Stretching zero-point energy of 1-methylpyrrole

Consider the 7 bonds to hydrogen of 1-methylpyrrole (SMILES Cn1cccc1), leaving out all other motion: 1 is C–H (1.104 Å, a = 1.97 Å⁻¹); 2 and 3 are C–H (1.100 Å, a = 1.93 Å⁻¹); 4 and 5 are C–H (1.089 Å, a = 1.9 Å⁻¹); 6 and 7 are C–H (1.089 Å, a = 1.9 Å⁻¹). With Δrᵢ a bond's extension and aᵢ its Morse parameter, let xᵢ = aᵢΔrᵢ ∈ ℝ, pᵢ = −i∂/∂xᵢ and yᵢ = 1 − exp(−xᵢ). Wilson's kinetic matrix and B3LYP/def2-SVP force constants, rounded and without couplings under 0.4%, give symmetric matrices g and f. In cm⁻¹, H = p·gp + y·fy, with

p·gp = 70.4p₁² + 67.5(p₂² + p₃²) + 65.5(p₄² + p₅² + p₆² + p₇²) − 3.4(p₁p₂ + p₁p₃) − 3.2p₂p₃,
y·fy = 33400y₁² + 36100(y₂² + y₃²) + 40400(y₄² + y₅²) + 40200(y₆² + y₇²) + 480(y₁y₂ + y₁y₃).

Bound its lowest eigenvalue E. All claims are about this model, not about experiment.

Bounds, including any figure marked "at least", are rounded outwards (lower ones down, upper ones up); within lower bounds, ε and d·η/2 are rounded up, and the bonds' energies down. The percentages below come from the printed numbers.

Uncoupled, each bond would be a Morse oscillator with energy √(gᵢᵢfᵢᵢ) − gᵢᵢ/4, in all 1515.8145 + 2·1544.1343 + 2·1610.3395 + 2·1606.3080 = 11037.3781. Since |2gᵢⱼpᵢpⱼ| ≤ ε(gᵢᵢpᵢ² + gⱼⱼpⱼ²) for ε = |gᵢⱼ|/√(gᵢᵢgⱼⱼ), and likewise for f, paying for the cross terms leaves the shares (0.95, 0.951, 0.951, 1, 1, 1, 1) of the gᵢᵢ and (0.986, 0.993, 0.993, 1, 1, 1, 1) of the fᵢᵢ. So E ≥ 1467.36 + 2·1500.89 + 2·1610.33 + 2·1606.3 = 10902.4, and with one quantum in bond 1 the next level is at least 13736.82.

Completing a square with any vector field F(x) gives p·gp ≥ div F − F·g⁻¹F. Take F = N(y − η) for a matrix N with diagonal d, so that div F = Σdᵢ(1 − yᵢ), and put η = f⁻¹d/2. What remains is a quadratic form, and

E ≥ tr N − d·η/2 whenever f − Nᵀg⁻¹N ⪰ 0.

For N = diag(1505.2, 1528.1, 1528.1, 1626.7, 1626.7, 1622.6, 1622.6) that matrix has the pivots 1180, 1150, 5.31, 0.719, 0.719, 4.11, 4.11, and E ≥ 11060 − 114.35. The choice N = √(gf) makes the matrix vanish. Its trace is half the sum of the harmonic frequencies 3034.8, 3115.3, 3158.8, 3245.4, 3245.4, 3253.4, 3253.4, which before their rounding is at least 11153.2273. It has d = (1533.02, 1560.70, 1560.70, 1626.71, 1626.71, 1622.68, 1622.68) and η = (0.0226, 0.0215, 0.0215, 0.0201, 0.0201, 0.0202, 0.0202), whose unrounded values give d·η/2 ≤ 116.3565.

From above, take the product of exp(−bᵢ(1 − mᵢ)xᵢ + bᵢyᵢ), with b = (21.78, 23.13, 23.13, 24.84, 24.84, 24.77, 24.77) and means ⟨y⟩ = m = (0.0226, 0.0215, 0.0215, 0.0201, 0.0201, 0.0202, 0.0202). Its energy is 5461.016 (kinetic) + 5460.483 (variances) + 116.351 (m·fm). Ritz's method multiplies it by polynomials in y. Each distance below is to the best opposite bound, 11036.878365 or 11036.878367, relative to the anharmonic correction 116.3565.

method | bound | distance | time
N diagonal | ≥ 10945.65 | 78% | 30 ms
N on bonds that meet (13 entries) | ≥ 11036.8708 | 0.0065% | 20 ms
N full (49 entries) | ≥ 11036.8708 | 0.0065% | 9 ms
degree 0 (1 function) | ≤ 11037.85 | 0.84% | 30 ms
degree 2 (36 functions) | ≤ 11036.894 | 0.013% | 40 ms
degree 4 (330 functions) | ≤ 11036.878391 | 2.2×10⁻⁵% | 50 ms
degree 6 (1716 functions) | ≤ 11036.878367 | 1.7×10⁻⁶% | 70 ms

Temple's inequality, with the variance 0.001617 at degree 6 and the next level's bound 13736.82, gives E ≥ 11036.878365. That beats the full N. So 11036.878365 ≤ E ≤ 11036.878367 for 1-methylpyrrole, and the uncoupled value is too high by at least 0.49.

Forcing some entries of N to zero, and maximizing its trace again, shows what the 5 kinds of pair with the largest |NᵢⱼNⱼᵢ| are worth; the loss is the fall in the lower bound. Couplings are relative to the geometric mean of the diagonal, and the correlation of the y's is the Ritz state's.

pairs | bonds | in g | in f | correlation | loss
(2,3) | C–H, C–H | −0.024 | 0 | −0.012 | 36
(1,2) (1,3) | C–H, C–H | −0.025 | 0.007 | −0.016 | 38
(1,4) (1,5) | C–H, C–H | 0 | 0 | 0.000 | <0.3
(1,6) (1,7) | C–H, C–H | 0 | 0 | 0.000 | <0.3
(2,4) (3,5) | C–H, C–H | 0 | 0 | 0.000 | <0.3

For other masses, recalculate the full N, and the Ritz value at degree 6 with b and m adapted to the new g. A deuteron on bond 1 makes g₁₁ = 37.97 and 10637.276 ≤ E ≤ 10637.285. A deuteron on bond 2 makes g₂₂ = 36.37 and 10629.143 ≤ E ≤ 10629.153. A deuteron on bond 4 makes g₄₄ = 35.33 and 10612.408 ≤ E ≤ 10612.417. A deuteron on bond 6 makes g₆₆ = 35.33 and 10613.479 ≤ E ≤ 10613.488. In this model deuterium therefore prefers bond 4 (C–H), by at least 1.0 cm⁻¹.

Gaps and ratios use the printed bounds unless stated. Intermediate decimals and uncertified values are each rounded from full precision. The final lower bound is from Temple's inequality.